Confining the equilibrium size of ¹A₂″ in two electrons on three charges 3/4 (equilateral triangle)

Two electrons move in the continuum around fixed point charges: X(1), X(2) and X(3) form an equilateral triangle of side R. In atomic units Ĥ = h₁ + h₂ + 1/r₁₂ + C/R, with h = −∇²/2 − (3/4)/r_X(1) − (3/4)/r_X(2) − (3/4)/r_X(3). Here C/R is the centres' exact repulsion, so C is 3·(9/16)/1 = 1.6875. The point group is D3h, with X(1) at (0.58, 0, 0)R, X(2) at (−0.29, 0.50, 0)R and X(3) at (−0.29, −0.50, 0)R. E(R) is the lowest level in ¹A₂″ (transforming like z). Where is its minimum, with the shape held fixed?

Bounds are rounded outwards (lower ones down, upper ones up), and each chord's constant term comes from its rounded slope. Gaps and the percentage come from the printed numbers, and the gaps are rounded up.

At each size, h is replaced by certified lower bounds on its levels, and 1/r₁₂ by the smaller (Q r₁₂ Q)⁻¹ on a set Q of orbital pairs. That is Bazley's lower bound on E, and it also gives a ρ below the next level. A normalized ψ of K correlated Gaussians gives the upper bound λ, with residual r = (Ĥ − λ)ψ. For a shift c that makes Ĥ + c positive, (Ĥ − E)(Ĥ − ρ)/(Ĥ + c) ≥ 0. This weighted form of Temple's inequality puts E within the gap μ(ρ + c)/(ρ − λ) of λ, for a certified μ ≥ ⟨r|(Ĥ + c)⁻¹|r⟩, rounded up far enough to cover the rounding of λ. An uncertified scan with a small basis locates the well and guides the choice of sizes. At R = 2.67, where ρ = −0.449 and c = 2.138:

K | λ | weighted gap
8 | −0.4938 | 0.00205·1.689/0.0448 ≤ 0.0773
16 | −0.4945 | 0.000314·1.689/0.0455 ≤ 0.0117
32 | −0.49470 | 3.02×10⁻⁵·1.689/0.04570 ≤ 0.00112
64 | −0.494716 | 5.41×10⁻⁶·1.689/0.045716 ≤ 0.000200
128 | −0.4947178 | 9.89×10⁻⁷·1.689/0.0457178 ≤ 0.0000366

The well's lowest upper bound is U = −0.4947178, at R = 2.67. Other sizes, each with its own c, can do with fewer Gaussians where they lie well above that:

R | Bazley | ρ | K | λ | weighted gap | best lower bound L | seconds
1.3 | −0.3275 | −0.269 | 8 | −0.3231 | 0.00255·2.913/0.0541 ≤ 0.1374 | −0.3275 | 10
2.2 | −0.4897 | −0.437 | 64 | −0.485901 | 4.65×10⁻⁶·1.886/0.048901 ≤ 0.000180 | −0.486081 | 27
2.53 | −0.4974 | −0.448 | 128 | −0.4940786 | 9.24×10⁻⁷·1.736/0.0460786 ≤ 0.0000349 | −0.4941135 | 78
2.625 | −0.4979 | −0.449 | 128 | −0.4946499 | 1.15×10⁻⁶·1.699/0.0456499 ≤ 0.0000429 | −0.4946928 | 76
2.67 | −0.4980 | −0.449 | 128 | −0.4947178 | 9.89×10⁻⁷·1.689/0.0457178 ≤ 0.0000366 | −0.4947544 | 88
2.72 | −0.4980 | −0.449 | 128 | −0.4946581 | 9.10×10⁻⁷·1.661/0.0456581 ≤ 0.0000332 | −0.4946913 | 67
2.82 | −0.4973 | −0.465 | 128 | −0.4941613 | 8.37×10⁻⁷·1.627/0.0291613 ≤ 0.0000467 | −0.4942080 | 77
3.2 | −0.4917 | −0.460 | 64 | −0.488965 | 5.06×10⁻⁶·1.543/0.028965 ≤ 0.000270 | −0.489235 | 31
4.8 | −0.4528 | −0.439 | 8 | −0.4498 | 0.00200·1.42/0.0108 ≤ 0.2630 | −0.4528 | 9.8
10 | −0.3950 | −0.396 | 8 | −0.3898 | no bound | −0.3950 | 11
21 | −0.3680 | −0.366 | 8 | −0.3667 | 0.000872·1.684/0.0007 ≤ 2.0978 | −0.3680 | 19

Scaling lengths by R turns R²Ĥ into a kinetic energy plus R times a fixed potential, so R²E is concave and lies above its chords. Between sizes a and b, R²(E − U) is therefore at least its own chord less |U|(R − a)(b − R). Give each size with L > U the reach w = R√((L − U)/|U|), rounded down. By Cauchy–Schwarz, E stays above U between two sizes whose reaches add up to more than the step between them:

R | L − U | w | w + next w, against the step
1.3 | 0.1672178 | 0.755 | 1.045 > 0.9
2.2 | 0.0086368 | 0.29 | 0.3784 > 0.33
2.53 | 0.0006043 | 0.0884 | 0.107 > 0.095
2.625 | 0.0000250 | 0.0186 | —
2.67 | −0.0000366 | no reach | —
2.72 | 0.0000265 | 0.0199 | 0.1104 > 0.1
2.82 | 0.0005098 | 0.0905 | 0.4265 > 0.38
3.2 | 0.0054828 | 0.336 | 1.726 > 1.6
4.8 | 0.0419178 | 1.39 | 5.87 > 5.2
10 | 0.0997178 | 4.48 | 15.08 > 11
21 | 0.1267178 | 10.6 | —

For small R, uniting the centres and dropping the electrons' repulsion (1s², charge 9/4) gives E ≥ −5.0625 + 1.6875/R, which is at least 0.56 up to R = 0.3. Its reach there is 0.438, and 1.193 > 1 joins it to R = 1.3. Over R ≤ 21, then, E is lowest between R = 2.625 and 2.72 (±1.8%), which proves a local minimum. The chords there, rounded down to R²E ≥ 3.4927948 − 2.6291571R and 3.5681753 − 2.6573895R, keep E above −0.494767 and −0.494772, so that minimum is in [−0.494772, −0.4947178]. Reaching R = 21 from there costs at least 0.1267178. The minimum is at least 0.067728 above separated centres with one 1s electron on a charge 3/4 and one 1s electron on another charge 3/4 (−9/32 − 9/32 = −0.5625). Bazley's bounds alone first exceed U at R = 2.2 and 3.2, going outwards.